Low levels of the arctan-regularized Coulomb potential, bounded by tangent power laws

In the continuum in three dimensions, H = −½∇² + V(r) in atomic units, with V(r) = −arctan(0.25r)/r. A level (n,ℓ) has n radial nodes and angular momentum ℓ. Bound (0,0), (0,1), (1,0), (1,1), (2,0), (0,4), (2,1), (1,3) and (3,0), with errors relative to each level's binding energy.

Bounds are rounded outwards (lower ones down, upper ones up). Errors and gaps come from the printed numbers.

Here V′ = arctan(0.25r)/r² − 4/(r(16 + r²)) is positive, and V″ = 16(8 + r²)/(r²(16 + r²)²) − 2 arctan(0.25r)/r³. If V is a convex function of h(r), each tangent c + a h lies below V and bounds every level from below, by min–max. Concavity gives upper bounds. Any contact radius t is valid. The tables round the best t, and give the tangent's a and c, the level in the potential a h, and the bound that results. Errors are measured from the middle of the node count's intervals, in the last table.

For h = −1/r, rV″ + 2V′ = 8r/(16 + r²)² is positive, so V is convex in h. Then a = arctan(0.25t) − 4t/(16 + t²) and c = −4/(16 + t²). The Coulomb levels give E ≥ c − 0.5a²/N², with N = n + ℓ + 1. This is best where t³V′ = t arctan(0.25t) − 4t²/(16 + t²) equals N².
level | N | t | a | c | level of a h | lower | error
(0,0) | 1 | 3.8 | 0.2604 | −0.1314 | −0.0339 | −0.166 | 14%
(0,1) | 2 | 6.7 | 0.5924 | −0.06569 | −0.04387 | −0.1096 | 9.3%
(1,0) | 2 | 6.7 | 0.5924 | −0.06569 | −0.04387 | −0.1096 | 35%
(1,1) | 3 | 10.4 | 0.8686 | −0.03222 | −0.04191 | −0.0742 | 22%
(2,0) | 3 | 10.4 | 0.8686 | −0.03222 | −0.04191 | −0.0742 | 44%
(0,4) | 5 | 21 | 1.19877 | −0.008753 | −0.028741 | −0.03750 | 2.3%
(2,1) | 4 | 15.1 | 1.0643 | −0.01639 | −0.03540 | −0.0518 | 27%
(1,3) | 5 | 21 | 1.1988 | −0.00875 | −0.02874 | −0.0375 | 8.2%
(3,0) | 4 | 15.1 | 1.0643 | −0.01639 | −0.03540 | −0.0518 | 45%

For h = r², rV″ − V′ = 4(48 + 5r²)/(r(16 + r²)²) − 3 arctan(0.25r)/r² is negative, so V is concave in h. Then a = 0.5(arctan(0.25t)/t − 4/(16 + t²))/t² and c = 2/(16 + t²) − 1.5 arctan(0.25t)/t. The oscillator gives E ≤ c + M√(0.5a), with M = 4n + 2ℓ + 3. This is best where t³V′ = t arctan(0.25t) − 4t²/(16 + t²) equals 0.25M².
level | M | t | a | c | level of a h | upper | error
(0,0) | 3 | 5.2 | 0.001536 | −0.2175 | 0.0831 | −0.134 | 7.6%
(0,1) | 5 | 8.4 | 0.0006227 | −0.1780 | 0.0882 | −0.089 | 11%
(1,0) | 7 | 12.6 | 0.0002437 | −0.13896 | 0.07727 | −0.0616 | 24%
(1,1) | 9 | 17.8 | 0.0001007 | −0.10773 | 0.06386 | −0.0438 | 28%
(2,0) | 11 | 24 | 0.000044976 | −0.08447 | 0.05216 | −0.0323 | 37%
(0,4) | 11 | 24 | 0.000044976 | −0.08447 | 0.05216 | −0.0323 | 12%
(2,1) | 13 | 32 | 0.000020193 | −0.06588 | 0.04131 | −0.0245 | 40%
(1,3) | 13 | 32 | 0.000020193 | −0.06588 | 0.04131 | −0.0245 | 29%
(3,0) | 15 | 41 | 9.989×10⁻⁶ | −0.05273 | 0.03352 | −0.0192 | 46%

A validated node count gives the true levels. They are shown with the gap between the best bounds above, the uncertified mean radius, and the local power 1 + rV″/V′ there:
level | E between | envelope gap | ⟨r⟩ | power
(0,0) | −0.1451 and −0.1450 | 22% | 5.17 | 0.41
(0,1) | −0.10026 and −0.10025 | 21% | 8.34 | −0.14
(1,0) | −0.08127 and −0.08126 | 59% | 11.7 | −0.41
(1,1) | −0.06105 and −0.06104 | 50% | 15.9 | −0.59
(2,0) | −0.05168 and −0.05167 | 81% | 20.1 | −0.69
(0,4) | −0.036656 and −0.036655 | 14% | 23.2 | −0.74
(2,1) | −0.04095 and −0.04094 | 67% | 25.5 | −0.76
(1,3) | −0.03467 and −0.03466 | 38% | 27.6 | −0.78
(3,0) | −0.03568 and −0.03567 | 91% | 30.3 | −0.81

Of the eight steps between these levels in order of energy, the envelopes prove (0,0) < (0,1). Convexity in −1/r itself (Baumgartner–Grosse–Martin) puts (1,0) above (0,1), (2,0) above (1,1), (1,3) above (0,4) and (3,0) above (2,1), in fact by 0.019, 0.0094, 0.0020 and 0.0053. Concavity in r² puts (2,1) below (1,3), in fact by 0.0063.